Do 5pσ and 5gπ cross in NaH¹¹⁺?

An electron in ℝ³ has H = −½Δ − 11/r_A − 1/r_B in atomic units, with A and B fixed R apart. In ξ = (r_A+r_B)/R and η = (r_B−r_A)/R, the level 5pσ has axial angular momentum m = 0, 3 nodes in ξ and one node in η, and 5gπ has m = 1, no node in ξ and 3 nodes in η (the names are those of the united atom). Are their energies E(R) ever equal?

Bounds are rounded outwards (lower ones down, upper ones up). The column "apart by at least" and the percentage come from the printed bounds.

5pσ starts from charge 12's 5p as −72/25 − 1.690R². 4sσ and 5pσ never cross, so at large R they end at −121/32 (n = 4 on A) and −121/50 (n = 5 on A), 5pσ with parabolic numbers n₁ = 3, n₂ = 1. There it is about −121/50 − 1/R + 15/(11R²).
5gπ starts from charge 12's 5g as −72/25 − 0.03109R². 2pπ, 3dπ, 4fπ and 5gπ never cross, so at large R they end at −121/8 (n = 2 on A), −121/18 (n = 3 on A), −121/32 (n = 4 on A) and −121/50 (n = 5 on A), 5gπ with parabolic numbers n₁ = 0, n₂ = 3. There it is about −121/50 − 1/R − 45/(22R²).
These series put 5pσ lower at small R and 5gπ lower at large R.

With E = −2p²/R², 2r_Ar_B(H−E) is the sum of X = −∂(ξ²−1)∂ + m²/(ξ²−1) + p²(ξ²−1) − 12Rξ on ξ > 1 and Y = −∂(1−η²)∂ + m²/(1−η²) + p²(1−η²) − 10Rη on |η| < 1. 5pσ pairs X's fourth eigenvalue α with Y's second β, and 5gπ the lowest with the fourth. As α + β grows with p and vanishes at the level, a level is above a trial energy exactly when its α + β > 0 there. On Laguerre and Legendre series, X and Y are diagonal plus a sum of squares. Dropping the squares beyond a cut gives exact floors under α and β, and zeroing the coefficients beyond it gives ceilings.
At R = 0.35 and p = 0.421, 5pσ has α ≤ −2.68 and β ≤ 2.66, so α + β ≤ −0.02; 5gπ has α ≥ −20.09 and β ≥ 20.15, so α + β ≥ 0.06. So 5pσ < −2(0.421/0.35)² < 5gπ.
At R = 0.5 and p = 0.6, 5pσ has α ≥ −2.84 and β ≥ 2.88, so α + β ≥ 0.04; 5gπ has α ≤ −20.38 and β ≤ 20.33, so α + β ≤ −0.05. So 5gπ < −2(0.6/0.5)² < 5pσ.
Hence they cross between 0.35 and 0.5. At 0.5, cuts at N Laguerre and L Legendre terms give:
N | L | 5gπ | 5pσ | apart by at least | time
5 | 5 | [−2.94, −2.88] | [−4.22, −2.86] | overlap | 20 ms
6 | 5 | [−2.94, −2.88] | [−3.77, −2.86] | overlap | 20 ms
7 | 5 | [−2.94, −2.88] | [−3.42, −2.86] | overlap | 20 ms
8 | 5 | [−2.94, −2.88] | [−3.14, −2.86] | overlap | 20 ms
10 | 5 | [−2.935, −2.885] | [−2.871, −2.869] | 0.014 | 20 ms
10 | 7 | [−2.8879, −2.8878] | [−2.8697, −2.8696] | 0.0181 | 20 ms

Bisecting [0.35, 0.5], with cuts that enclose each level to 1/30 of their difference before rounding:
R | 5pσ | 5gπ | lower | N, L (each the larger of the two levels')
0.4 | [−2.8926, −2.8925] | [−2.8851, −2.8849] | 5pσ | 11, 7
0.45 | [−2.8813, −2.8812] | [−2.8864, −2.8863] | 5gπ | 10, 7
0.42 | [−2.8881, −2.8880] | [−2.8856, −2.8855] | 5pσ | 11, 7
0.44 | [−2.8836, −2.8835] | [−2.8861, −2.8860] | 5gπ | 11, 7
0.43 | [−2.885812, −2.885811] | [−2.885780, −2.885778] | 5pσ | 11, 8
0.435 | [−2.8847, −2.8846] | [−2.8860, −2.8859] | 5gπ | 11, 7
0.432 | [−2.88537, −2.88535] | [−2.88585, −2.88583] | 5gπ | 11, 7
0.431 | [−2.88559, −2.88558] | [−2.88581, −2.88580] | 5gπ | 11, 8
A crossing lies in [0.43, 0.431], a range of 0.23%. The product RE falls as R grows, by the virial theorem, so the energy there is between 0.431×(−2.8856)/0.43 ≥ −2.893 and 0.43×(−2.8858)/0.431 ≤ −2.879, using long cuts for 5pσ's floor at 0.431 and its ceiling at 0.43.

There, uncertified, 5pσ has kinetic energy 2.79, ⟨ξ⟩ = 4.10 and ⟨η⟩ = −0.07 in its eigenfunctions of X and Y, and 5gπ has 2.90, 8.70 and −0.05, so the slopes differ by 0.11/0.430 ≈ 0.26.

Since RE falls, on a stretch [x, y] the difference 5pσ − 5gπ is at least (y × 5pσ's floor at y − x × 5gπ's ceiling at x)/y:
on [0.965, 1], (0.965×2.9 − 1×2.79)/1 ≥ 0.00850;
on [0.933, 0.965], (0.933×2.9 − 0.965×2.79)/0.965 ≥ 0.0138;
on [0.904, 0.933], (0.904×2.9 − 0.933×2.8)/0.933 ≥ 0.00986;
on [0.877, 0.904], (0.877×2.9 − 0.904×2.8)/0.904 ≥ 0.0133;
on [0.852, 0.877], (0.852×2.9 − 0.877×2.8)/0.877 ≥ 0.0173;
on [0.829, 0.852], (0.829×2.9 − 0.852×2.81)/0.852 ≥ 0.0117;
on [0.808, 0.829], (0.808×2.9 − 0.829×2.806)/0.829 ≥ 0.0205;
on [0.5, 0.5014], (0.5×2.887 − 0.5014×2.87)/0.5014 ≥ 0.00893.
With 39 more such stretches, not shown, that excludes a crossing from 0.5 to 1.